Ground state of 5 logarithmic charges on the interval (−1, 1) beside 3 fixed charges

5 classical unit charges move on the interval (−1, 1), with the pair energy −ln|x − x′|. Each also has the energy U(x) = −ln|x + 1| − 3 ln|x| − 3 ln|x − 1|, from a charge 1 fixed at −1, a charge 3 fixed at 0 and a charge 3 fixed at 1. Find the lowest energy E₀, and how many charges lie on each side of 0.

Bounds, including the cost of any other n, are rounded outwards (lower ones down, upper ones up). Gaps come from the printed bounds.

With the order fixed, and the number n of charges left of 0, every term is convex, so the energy lies above its tangent plane and a stationary point is that sector's minimum. Following Stieltjes, let y = Π(x − x_i). The force on x_i from the other mobile charges is y″/(2y′), and must equal U′ = −1/(x + 1) − 3/x − 3/(x − 1). So (x³ − x)y″ + (14x² + 4x − 6)y′ vanishes at all 5 zeros of y, and is a multiple of y. The leading power fixes the factor as 90x + λ, with λ still free.

Moving 90xy to the left leaves a tridiagonal eigenvalue problem for λ:
1 ↦ −90x
x ↦ −76x² + 4x − 6
x² ↦ −60x³ + 8x² − 14x
x³ ↦ −42x⁴ + 12x³ − 24x²
x⁴ ↦ −22x⁵ + 16x⁴ − 36x³
x⁵ ↦ 20x⁵ − 50x⁴
The leading minors of λ minus this matrix, by the three-term recursion, are
λ
λ² − 4λ − 540
λ³ − 12λ² − 1572λ + 4320
λ⁴ − 24λ³ − 2868λ² + 28944λ + 725760
λ⁵ − 40λ⁴ − 3996λ³ + 92976λ² + 2639520λ − 18144000
λ⁶ − 60λ⁵ − 4296λ⁴ + 199296λ³ + 3934800λ² − 102772800λ − 435456000

The last has 6 real roots. Each gives a y with a different n, as isolating its zeros in interval arithmetic shows, so every sector is covered. Σx and E use the unrounded zeros.
λ | Σx | zeros | n | E, at least
−53.21 | −3.328 | −0.955, −0.852, −0.701, −0.514, −0.305 | 5 | 19.6909
−28.11 | −2.187 | −0.947, −0.825, −0.643, −0.413, 0.64 | 4 | 15.3775
−3.799 | −1.082 | −0.935, −0.784, −0.552, 0.468, 0.721 | 3 | 14.750763
21.056 | 0.048 | −0.915, −0.712, 0.34, 0.566, 0.769 | 2 | 17.6931
47.592 | 1.254 | −0.874, 0.251, 0.443, 0.631, 0.804 | 1 | 24.3844
76.47 | 2.567 | 0.19, 0.349, 0.517, 0.681, 0.83 | 0 | 35.2696
Each sector attains its E, so 14.750763 ≤ E₀ ≤ 14.750764, with n = 3. Any other n costs at least 0.62 more. For n = 3, y ≈ x⁵ + 1.082x⁴ − 0.6805x³ − 0.8283x² + 0.08631x + 0.1363.

Cluster bounds, for comparison. Averaging over all subsets of m charges, E is 20/(m(m − 1)) times the mean energy of a subset in the weaker field tU, with t = (m − 1)/4. The same equation gives a subset's minimum. The last column is the gap per pair, relative to the unit coupling.
m | t | best positions | minimum | factor | lower bound | gap
2 | 1/4 | −0.87, 0.628 | 0.70963 | 10 | 7.096 | 77%
3 | 1/2 | −0.918, −0.592, 0.636 | 3.36230 | 10/3 | 11.207 | 35%
4 | 3/4 | −0.937, −0.755, −0.475, 0.639 | 8.22119 | 5/3 | 13.701 | 10%